Free energy of the Ising model with couplings of both signs on the stacked triangular lattice with two types of bond

The infinite stacked triangular lattice has a site at each integer (x,y,z). Sites that differ by (1,0,0) or (0,1,0) share a bond of type 1, and those that differ by (0,0,1) or (1,−1,0) share a bond of type 2. Each site has a spin + or −, and δᵢⱼ is 1 for equal spins and 0 otherwise. The Boltzmann weight has a factor (3/2)^δᵢⱼ for each bond of type 1 and (4/5)^δᵢⱼ for each bond of type 2. Up to a shift of the energy's zero, that is H = −ΣJσᵢσⱼ with βJ₁ = 0.203 and βJ₂ = −0.112. Z sums these weights on a box of N sites with free boundaries. Bound p = lim (ln Z)/N, which is −βf per site.

Bounds are rounded outwards (lower ones down, upper ones up). Gaps and percentages come from the printed numbers.

The best product state found is uniform. By Gibbs–Bogoliubov, p is at least any state's entropy plus its mean log weight, here ln 2 + ln(3/2) + ln(4/5), so p ≥ 0.8754.

Order the sites by z, then y, then x, and write the weight as a product of one factor W per site, which depends on that site and on a few earlier ones, its shield. Summing over the last site turns its W into a number R(shield), and so on backwards, so each site multiplies Z by between min R and max R. Moving a positive factor from some sites in one W to their translates in another leaves p unchanged, and can make R more even. Site 0 is the origin, and its shield is the first k of 1, 2, … = (−1,0,0), (1,−1,0), (0,−1,0), (0,0,−1), (2,−1,0), (0,1,−1), (1,0,−1), (−1,1,−1), (1,1,−1), (3,−1,0), (−2,0,0), (−1,2,−1), (0,2,−1), (2,0,−1). Shield states are listed up to reversing all spins.

With nothing moved, only the sites that interact with site 0 matter.
W = (3/2)^(δ₀₁ + δ₀₃) · (4/5)^(δ₀₂ + δ₀₄), so R(++++) = 36/25 + 1 = 61/25, R(+++−) = R(+−++) = 9/5 + 4/5 = 13/5, R(++−+) = R(+−−−) = 24/25 + 3/2 = 123/50, R(++−−) = R(+−−+) = 2×6/5 = 12/5, R(+−+−) = 9/4 + 16/25 = 289/100.
Hence 12/5 ≤ e^p ≤ 289/100, and 0.875 ≤ p ≤ 1.062.

At k = 4, move factors from 1,3 to 0,2 and 2,3 to 0,1.
W = (3/2)^(δ₀₁ + δ₀₃) · (4/5)^(δ₀₂ + δ₀₄) · (11/10)^(δ₀₂ − δ₁₃) · (21/22)^(δ₀₁ − δ₂₃), so R(++++) = 2.392, R(+++−) = 2.562, R(++−+) = 2.508, R(++−−) = 2.460, R(+−++) = 1.562 + 0.800 = 2.362, R(+−+−) = 2.592, R(+−−+) = 2.583, R(+−−−) = 1.500 + 1.106 = 2.606.
Hence, rounding outwards, 2.361 ≤ e^p ≤ 2.607, and 0.859 ≤ p ≤ 0.959.

Next, arbitrary moved factors are optimized for each side separately, the lower one by a local search. The upper bound is then the Markov entropy decomposition, which replaces the entropy per site by that of a site given its shield. Gaps are relative to Δ = p − 0.8755, the gain over uniformly random states, which is 0.0471 at the midpoint of the best bounds.
k | shield states | p ≥ | p ≤ | gap/Δ | time
4 | 8 | 0.884 | 0.957 | 155% | 0.04 s
5 | 16 | 0.895 | 0.947 | 110% | 0.04 s
6 | 32 | 0.899 | 0.947 | 102% | 0.05 s
7 | 64 | 0.909 | 0.937 | 59% | 0.06 s
8 | 128 | 0.913 | 0.933 | 42% | 0.07 s
10 | 512 | 0.913 | 0.932 | 40% | 0.1 s
12 | 2,048 | 0.915 | 0.929 | 30% | 1 s
14 | 8,192 | 0.9188 | 0.9264 | 16% | 4 s

Adding (1,0,−1) at k = 7 divides the gap by 1.7, while adding (0,1,−1) at k = 6 removes 7.7% of it. The Bethe approximation, 0.9287, lies 4.9% of Δ above the best upper bound. At k = 10, the upper bound is 1.062 with nothing moved, no better with one-site factors and 0.932 with pairs, as with all factors.

The local distribution that attains the k = 14 upper bound has, uncertified, ⟨δᵢⱼ⟩ = 0.596 on type 1 and ⟨δᵢⱼ⟩ = 0.447 on type 2, against 0.500 and 0.500 in the product state. With the weight (4/5)^(δᵢⱼ) changed to w^(δᵢⱼ), w = 2/3 gives p ≤ 0.7748 and w = 24/25 gives p ≤ 1.1000. As p is convex in ln w, with slope 2⟨δᵢⱼ⟩ on type 2, chords to p ≥ 0.9188 prove 0.39 ≤ ⟨δᵢⱼ⟩ ≤ 0.50, averaged over bonds of type 2.